Moments of a positive wave function for a linear rotor in an axial field

(a) A linear rotor has H = L² + V with V = −16 cos θ − cos²θ, in units of its rotational constant. E₀ is its lowest energy. Enclose E₀ by the method of Handy and Bessis, with no trial state.
(b) As in (a), with V = −16 cos θ − 9 cos²θ.

Bounds are rounded outwards (lower ones down, upper ones up). Gaps and percentages come from the rounded numbers as printed.

(a) The ground state has no node, so work among functions of θ alone. Here ∇²ψ = ψ″ + ψ′ cot θ, with weight sin θ. With c = cos θ ∈ [−1, 1], V = −c² − 16c.

The lowest eigenfunction ψ is positive, so μₙ = (cⁿ e^c, ψ) are moments of a positive measure; set μ₀ = 1. Moving H onto the test function gives Eμₙ = (H(cⁿ e^c), ψ), which fixes each next moment.

Eμ₀ = −μ₀ − 14μ₁ gives μ₁ = (−E − 1)/14. As 1 − c ≥ 0, μ₀ − μ₁ ≥ 0, that is E ≥ −15. As c + 1 ≥ 0, μ₀ + μ₁ ≥ 0, that is E ≤ 13.

Eμ₁ = −2μ₀ + μ₁ − 12μ₂ gives μ₂ = (E² − 29)/168. As (c + 1)(1 − c) ≥ 0, μ₀ − μ₂ ≥ 0, that is 197 − E² ≥ 0. Its real zeros are near −14.036 and 14.0. It is negative on [−15, −14.1], so E₀ > −14.1. By Cauchy–Schwarz, μ₀μ₂ − μ₁² ≥ 0, that is E² − 12E − 209 ≥ 0. Its real zeros are near −9.652 and 21.7. It is negative on [−9.6, 13], so E₀ < −9.6.

Eμ₂ = −2μ₀ − 4μ₁ + 5μ₂ − 10μ₃ gives μ₃ = (−E³ + 5E² + 77E − 433)/1680. By Cauchy–Schwarz with weight 1 − c, (μ₀ − μ₁)(μ₂ − μ₃) − (μ₁ − μ₂)² ≥ 0, that is E⁴ − 562E² − 4032E + 11425 ≥ 0. Its real zeros are near −16.7, −11.8520, 2.18 and 26.4. It is negative on [−14.1, −11.86], so E₀ > −11.86. By Cauchy–Schwarz with weight 1 + c, (μ₀ + μ₁)(μ₂ + μ₃) − (μ₁ + μ₂)² ≥ 0, that is E⁴ − 48E³ + 398E² + 5424E − 64799 ≥ 0. Its real zeros are near −10.9140 and 32.5. It is negative on [−10.91, −9.6], so E₀ < −10.91.

Eμ₃ = −6μ₁ − 6μ₂ + 11μ₃ − 8μ₄ gives μ₄ = (E⁴ − 16E³ − 82E² + 2000E − 2303)/13440. By Cauchy–Schwarz with weight 1 − c², (μ₀ − μ₂)(μ₂ − μ₄) − (μ₁ − μ₃)² ≥ 0, that is E⁶ − 40E⁵ − 319E⁴ + 15376E³ + 16939E² − 1476712E − 408621 ≥ 0. Its real zeros are near −15.3, −11.64301, −0.276 and 38.2. It is negative on [−11.86, −11.644], so E₀ > −11.644. By Cauchy–Schwarz with weight c², μ₂μ₄ − μ₃² ≥ 0, that is E⁶ − 40E⁵ − 39E⁴ + 5776E³ − 6021E² − 23272E − 416021 ≥ 0. Its real zeros are near −11.52545, 5.40, 12.8 and 37.0. It is negative on [−11.525, −10.91], so E₀ < −11.525.

Eμ₄ = −12μ₂ − 8μ₃ + 19μ₄ − 6μ₅ gives μ₅ = (−E⁵ + 35E⁴ − 158E³ − 4838E² + 35375E + 11795)/80640. As (1 − c)⁵ ≥ 0, μ₀ − 5μ₁ + 10μ₂ − 10μ₃ + 5μ₄ − μ₅ ≥ 0, that is E⁵ − 5E⁴ + 158E³ + 4778E² + 16465E + 97195 ≥ 0. Its real zero is near −11.62119. It is negative on [−11.644, −11.622], so E₀ > −11.622.

Eμ₅ = −20μ₃ − 10μ₄ + 29μ₅ − 4μ₆ gives μ₆ = (E⁶ − 64E⁵ + 1113E⁴ + 2176E³ − 175557E² + 820160E + 895915)/322560. As (c + 1)(1 − c)⁵ ≥ 0, μ₀ − 4μ₁ + 5μ₂ − 5μ₄ + 4μ₅ − μ₆ ≥ 0, that is −E⁶ + 48E⁵ − 673E⁴ − 2784E³ + 117589E² − 402000E − 294515 ≥ 0. Its real zeros are near −11.569773, −0.619, 5.00 and 18.5. It is negative on [−11.622, −11.5698], so E₀ > −11.5698. As (c + 1)²(1 − c)⁴ ≥ 0, μ₀ − 2μ₁ − μ₂ + 4μ₃ − μ₄ − 2μ₅ + μ₆ ≥ 0, that is E⁶ − 56E⁵ + 809E⁴ + 3056E³ − 132965E² + 594376E + 948603 ≥ 0. Its real zeros are near −11.562818, −1.24, 16.1 and 29.2. It is negative on [−11.5628, −11.525], so E₀ < −11.5628.

So −11.5698 ≤ E₀ ≤ −11.5628, a gap of 0.13% of the zero-point energy (5.43). Numerically (uncertified) E₀ ≈ −11.56653. On the same scale the lower bounds −15.0000, −14.1000, −11.8600, −11.6440, −11.6220 and −11.5698 miss it by 63%, 47%, 5.4%, 1.4%, 1.0% and 0.060%, and the upper bounds 13.0000, −9.6000, −10.9100, −11.5250 and −11.5628 by 452%, 36%, 12%, 0.76% and 0.069%.

(b) With c = cos θ ∈ [−1, 1], V = −9c² − 16c.

The lowest eigenfunction ψ is positive, so μₙ = (cⁿ e^(3c), ψ) are moments of a positive measure; set μ₀ = 1. Moving H onto the test function gives Eμₙ = (H(cⁿ e^(3c)), ψ), which fixes each next moment.

Eμ₀ = −9μ₀ − 10μ₁ gives μ₁ = (−E − 9)/10. As 1 − c ≥ 0, μ₀ − μ₁ ≥ 0, that is E ≥ −19. As c + 1 ≥ 0, μ₀ + μ₁ ≥ 0, that is E ≤ 1.

Eμ₁ = −6μ₀ − 7μ₁ − 4μ₂ gives μ₂ = (E² + 16E + 3)/40. As (c + 1)(1 − c) ≥ 0, μ₀ − μ₂ ≥ 0, that is −E² − 16E + 37 ≥ 0. Its real zeros are near −18.0499 and 2.05. It is negative on [−19, −18.05], so E₀ > −18.05. By Cauchy–Schwarz, μ₀μ₂ − μ₁² ≥ 0, that is 3E² + 44E − 147 ≥ 0. Its real zeros are near −17.47127 and 2.80. It is negative on [−17.471, 1], so E₀ < −17.471.

Eμ₂ = −2μ₀ − 12μ₁ − 3μ₂ + 2μ₃ gives μ₃ = (E³ + 19E² + 3E − 343)/80. By Cauchy–Schwarz with weight 1 + c, (μ₀ + μ₁)(μ₂ + μ₃) − (μ₁ + μ₂)² ≥ 0, that is −3E⁴ − 64E³ − 106E² + 1536E − 1763 ≥ 0. Its real zeros are near −17.548518, −8.12, 1.41 and 2.93. It is negative on [−18.05, −17.5486], so E₀ > −17.5486. By Cauchy–Schwarz with weight 1 − c, (μ₀ − μ₁)(μ₂ − μ₃) − (μ₁ − μ₂)² ≥ 0, that is −3E⁴ − 112E³ − 1066E² + 240E + 11741 ≥ 0. Its real zeros are near −18.7, −17.538281, −4.03 and 2.96. It is negative on [−17.5382, −17.471], so E₀ < −17.5382.

Eμ₃ = −6μ₁ − 18μ₂ + 3μ₃ + 8μ₄ gives μ₄ = (E⁴ + 16E³ − 18E² + 176E + 705)/640. By Cauchy–Schwarz with weight 1 − c², (μ₀ − μ₂)(μ₂ − μ₄) − (μ₁ − μ₃)² ≥ 0, that is −3E⁶ − 120E⁵ − 1347E⁴ − 720E³ + 41343E² + 37320E − 318073 ≥ 0. Its real zeros are near −17.540270, −17.0, −8.20, −3.95, 2.92 and 3.77. It is negative on [−17.5486, −17.5403], so E₀ > −17.5403. As (1 − c)⁴ ≥ 0, μ₀ − 4μ₁ + 6μ₂ − 4μ₃ + μ₄ ≥ 0, that is E⁴ − 16E³ − 530E² + 1872E + 14913 ≥ 0. Its real zeros are near −17.539268, −4.04, 6.84 and 30.7. It is negative on [−17.5392, −17.5382], so E₀ < −17.5392.

So −17.54030 ≤ E₀ ≤ −17.53920, a gap of 0.015% of the zero-point energy (7.46). Numerically (uncertified) E₀ ≈ −17.539678. On the same scale the lower bounds −19.00000, −18.05000, −17.54860 and −17.54030 miss it by 20%, 6.8%, 0.12% and 0.0083%, and the upper bounds 1.00000, −17.47100, −17.53820 and −17.53920 by 249%, 0.92%, 0.020% and 0.0064%.